The 4fδ level of FH⁹⁺ at R = 4 bohr

An electron in ℝ³ has H = −½Δ − 9/r_A − 1/r_B in atomic units, with A and B fixed 4 apart. In ξ = (r_A+r_B)/4 and η = (r_B−r_A)/4, 4fδ has axial angular momentum m = 2, no node in ξ and one node in η. We enclose the 4fδ eigenvalue E.

Bounds are rounded outwards (lower ones down, upper ones up). Gaps and percentages come from the printed numbers, unless stated otherwise.

At R = 0 the level is the 4f state of charge 10, at −25/8. 3dδ and 4fδ never cross, so at large R they end at −9/2 (n = 3 on A) and −81/32 (n = 4 on A), 4fδ with parabolic numbers n₁ = 0, n₂ = 1. The multipole series −81/32 − 1/R − 2/(3R²) + 8/(9R³) estimates −2.8090, without proof.

With E = −(1/8)p², 2r_Ar_B(H−E) splits into
X = −∂(ξ²−1)∂ + 4/(ξ²−1) + p²(ξ²−1) − 40ξ on ξ > 1 and Y = −∂(1−η²)∂ + 4/(1−η²) + p²(1−η²) − 32η on |η| < 1.
Let α be X's lowest eigenvalue, and β Y's second. Both grow with p, and they cancel at the p of 4fδ. So any p and λ with α ≥ λ ≥ −β prove E ≥ −(1/8)p², and the reverse inequalities prove the reverse.

For a lower bound take p = 4.75 and λ = −21.9, and put ν = 40/2p = 80/19 and x = 9.5(ξ−1). Expand in Laguerre functions, f = x e^(−x/2) Σ cₖLₖ⁽²⁾(x), whose squared norms go as the binomials C(k+2,2). X is the diagonal 19(k+3/2) − ν(ν−1) − 40, plus D†D with D = x d/dx + x/2 − 61/19, minus 19/(x+19). D†D is a sum of squares that link neighbouring k. The last term is −1 plus more squares, since f²x/(x+19) is the minimum of (f−d)² + xd²/19 over a second series d with coefficients dₖ. Dropping the squares that reach k ≥ 2 can only lower X + 21.9. It leaves a diagonal tail ≥ 33.8 and this form, exact in the proof and rounded here:
−4.118c₀² + 44.65c₁² + (2.211c₀ + 3c₁)² + (c₀ − d₀)² + 3(c₁ − d₁)² + 0.1579(d₀ − d₁)².
Gaussian elimination, here and below on the exact form, gives the pivots 1.16 (d₀), 0.905 (c₀), 3.12 (d₁), 6.76 (c₁). Each negative one counts an eigenvalue under λ, and with no negative pivot, α ≥ −21.9.

On series Σ (2l+1)uₗPₗ⁽²⁾(η) of associated Legendre functions, Y − 21.9 has the form Σ C(l+2,4)[(2l+1)(l²+l−53.9)uₗ² + 32(l+3)(uₗ−uₗ₊₁)² + 22.5625(l+3)(l+4)(uₗ−uₗ₊₂)²/(2l+3)]. Dropping the squares that reach l ≥ 11 leaves a tail ≥ 78.1 and this symmetric 9×9 band matrix:
l | diagonal | to l+1 | to l+2 | pivot
2 | 17.20 | −160 | −96.70 | 17.2
3 | 180.0 | −960 | −526.5 | −1309
4 | 1563 | −3360 | −1723 | 3662
5 | 8019 | −8960 | −4374 | 6367
6 | 29490 | −20160 | −9476 | 12376
7 | 87218 | −40320 | −18395 | 24615
8 | 221251 | −73920 | −32918 | 62256
9 | 445382 | −126720 | – | 201903
10 | 742797 | – | – | 546681
With one negative pivot, β ≥ 21.9 and E ≥ −(1/8)(4.75)² ≥ −2.821.

For an upper bound keep every square, but set the coefficients with k ≥ 2 or l ≥ 11 to zero, which can only raise α and β. At p = 4.72, λ = −21.9 and ν = 250/59, X + 21.9 gives
−4.497c₀² + 43.15c₁² + (2.237c₀ + 3c₁)² + 3(1.237c₁)² + (c₀ − d₀)² + 3(c₁ − d₁)² + 0.1589(d₀ − d₁)² + 0.6356d₁²,
which is about −2.6 at (d₀, c₀, d₁, c₁) = (6, 7, 0, −1), so α < −21.9. Y − 21.9 gives Σ C(l+2,4)[(2l+1)(l²+l−53.9)uₗ² + 32(l+3)(uₗ−uₗ₊₁)² + 22.2784(l+3)(l+4)(uₗ−uₗ₊₂)²/(2l+3)]:
l | diagonal | to l+1 | to l+2 | pivot
2 | 15.98 | −160 | −95.48 | 16.0
3 | 173.3 | −960 | −519.8 | −1429
4 | 1540 | −3360 | −1701 | 3539
5 | 7957 | −8960 | −4319 | 6142
6 | 29349 | −20160 | −9357 | 11460
7 | 86931 | −40320 | −18163 | 18580
8 | 220717 | −73920 | −32503 | 1775
9 | 499764 | −126720 | – | −9.81×10⁶
10 | 1.036×10⁶ | – | – | 1.13×10⁶
With 2 negative pivots, β < 21.9 and E < −2.784.

Keeping N Laguerre and L Legendre terms, and tuning p, gives these bounds on E. The spreads are the distances between the two bounds on α, and on β, at the true p.
N | L | α spread | β spread | lower | upper | gap/(−E) | time
0 | 0 | – | – | −13.7 | none | – | 7 ms
2 | 3 | 0.06 | 34 | −7.56 | −2.17 | 192% | 10 ms
2 | 5 | 0.06 | 10 | −3.49 | −2.66 | 30% | 10 ms
2 | 7 | 0.06 | 1 | −2.91 | −2.79 | 4.3% | 9 ms
2 | 9 | 0.06 | 0.02 | −2.8065 | −2.8003 | 0.22% | 10 ms
3 | 11 | 1×10⁻⁵ | 0.0001 | −2.8012675 | −2.8012576 | 0.00035% | 10 ms
4 | 13 | 3×10⁻⁸ | 3×10⁻⁷ | −2.801258284 | −2.801258257 | 9.6×10⁻⁷% | 10 ms
The first row, with no squares, solves 6p + 20/p − 400/p² = 61. With long cuts but one whole group of squares omitted, the bound is −5.73 without 32(1−η) (105% too low), −5.50 without p²(1−η²) (96% too low), −3.08 without D†D (10% too low) and −2.814 without the differences of the dₖ (0.45% too low). The estimate −2.8090 was 0.28% too low.

Uncertified, the eigenfunctions of X and Y for 4fδ have ⟨ξ⟩ = 1.397, ⟨ξ²⟩ = 2.001, ⟨η⟩ = 0.485 and ⟨η²⟩ = 0.331. So ⟨1/r_A⟩ = (1/2)(1.397 + 0.485)/(2.001 − 0.331) = 0.563, ⟨1/r_B⟩ = (1/2)(1.397 − 0.485)/(2.001 − 0.331) = 0.273. Their unrounded values give ⟨−½Δ⟩ = 2.54 and, by the virial theorem, dE/dR = 0.065.

Going through the united atom's n = 4 shell, cuts that reach a gap of 0.01% before rounding give:
level | ξ, η nodes | p | N | L | E
4sσ | 3, 0 | 4.6 | 5 | 9 | [−2.6981, −2.6979]
4pσ | 2, 1 | 4.7 | 4 | 11 | [−2.7352, −2.7349]
4pπ | 2, 0 | 4.7 | 4 | 9 | [−2.7144, −2.7142]
4dσ | 1, 2 | 4.7 | 4 | 12 | [−2.8046, −2.8044]
4dπ | 1, 1 | 4.7 | 4 | 11 | [−2.7631, −2.7629]
4dδ | 1, 0 | 4.7 | 3 | 9 | [−2.7352, −2.7349]
4fσ | 0, 3 | 5.0 | 3 | 13 | [−3.0740, −3.0737]
4fπ | 0, 2 | 4.8 | 3 | 12 | [−2.8703, −2.8702]
4fδ | 0, 1 | 4.7 | 3 | 10 | [−2.8014, −2.8012]
4fφ | 0, 0 | 4.7 | 3 | 9 | [−2.7618, −2.7617]
This proves 4fσ < 4fπ < 4dσ < 4fδ < 4dπ < 4fφ < (4pσ, 4dδ, overlapping) < 4pπ < 4sσ.